Anticommutation bounds for Ising bonds with mixed axes in a field on an 8-site fragment of the triangular lattice

With Pauli matrices X, Y, Z on 8 sites, H is the sum of
XᵢXⱼ on i–j = 3–7, 6–8
ZᵢZⱼ on i–j = 1–3, 2–6, 4–5, 4–7, 5–8
2YᵢYⱼ on i–j = 1–4, 2–5, 3–4, 5–6
−2Zᵢ on every site
Bound its lowest eigenvalue E₀.

Bounds, including those on the stars' eigenvalues, are rounded outwards (lower ones down, upper ones up). Percentages come from the printed bounds.

The 19 terms alone give E₀ ≥ −7×1 − 12×2 = −31. If strings P anticommute in pairs, (Σ cP)² = Σ c². Split H into such groups, and add up their minima:
  X₃X₇ + 2Y₃Y₄ − 2Z₃ ≥ −3
  X₆X₈ + 2Y₅Y₆ − 2Z₆ ≥ −3
  2Y₁Y₄ − 2Z₁ ≥ −√8
  2Y₂Y₅ − 2Z₂ ≥ −√8
  the 9 terms left, one by one, ≥ −13
So E₀ ≥ −2×3 − 5×1 − 2×√8 − 4×2 ≥ −24.657.

Halving some terms between two groups does better:
  0.5X₃X₇ + Y₃Y₄ − 2Z₃ ≥ −√5.25
  0.5X₃X₇ − 2Z₇ ≥ −√4.25
  0.5X₆X₈ + Y₅Y₆ − 2Z₆ ≥ −√5.25
  0.5X₆X₈ − 2Z₈ ≥ −√4.25
  Z₁Z₃ + Y₃Y₄ ≥ −√2
  Z₂Z₆ ≥ −1
  Z₄Z₅ ≥ −1
  Z₄Z₇ ≥ −1
  Z₅Z₈ + Y₅Y₆ ≥ −√2
  Y₁Y₄ − 2Z₁ ≥ −√5
  Y₁Y₄ − 2Z₄ ≥ −√5
  Y₂Y₅ − 2Z₂ ≥ −√5
  Y₂Y₅ − 2Z₅ ≥ −√5
So E₀ ≥ −2×√5.25 − 2×√4.25 − 2×√2 − 3×1 − 4×√5 ≥ −23.479.

Or split H into stars, each with the field on a site and half of each of its bonds. Their lowest eigenvalues are at least −2.693 for {1,2}, −2.739 for {3,6}, −3.606 for {4,5} and −2.55 for {7,8}, so E₀ ≥ −23.176.

From above, take a stabilizer state with Z₇ = Z₈ = +1 and Y₁Y₄ = Y₂Y₅ = Y₃Y₄ = Y₅Y₆ = −1. The other 13 terms average 0, as each anticommutes with one of these (X₃X₇ with Z₇, X₆X₈ with Z₈, Z₁Z₃ with Y₁Y₄, Z₂Z₆ with Y₂Y₅, Z₄Z₅ with Y₁Y₄, Z₄Z₇ with Y₁Y₄, Z₅Z₈ with Y₂Y₅, Z₁ with Y₁Y₄, …). So E₀ ≤ −6×2 = −12.

Diagonalization certifies −15.44291 ≤ E₀ ≤ −15.44290. Relative to that upper bound, the groups are 52% off, the stars 50% and the stabilizer state 22%. A moment bound minimizes ⟨H⟩ requiring only ⟨O†O⟩ ≥ 0, for O in the span of 1 and:
  the 24 single Paulis (32 moments after symmetry): E₀ ≥ −18.846, 22% off
  the 19 terms, knowing only which anticommute (Lovász): E₀ ≥ −22.944, 49% off
  the terms, with their true products (75 moments): E₀ ≥ −15.795, 2.3% off
  + all strings on a site or bond (330 moments, 0.2 s): E₀ ≥ −15.4442, 0.0084% off
  + products of touching terms (460 moments, 0.4 s): E₀ ≥ −15.44292, <0.001% off
  + products of any two terms (1085 moments, 3 s): E₀ ≥ −15.44291, <0.001% off

Uncertified means of each type of term:
term | Lovász | last relaxation | a ground state
XX | −0.154 | −0.276 | −0.276
ZZ | −0.896 | 0.312 | 0.312
YY | −0.423 | −0.737 | −0.737
Z | 0.923 | 0.659 | 0.659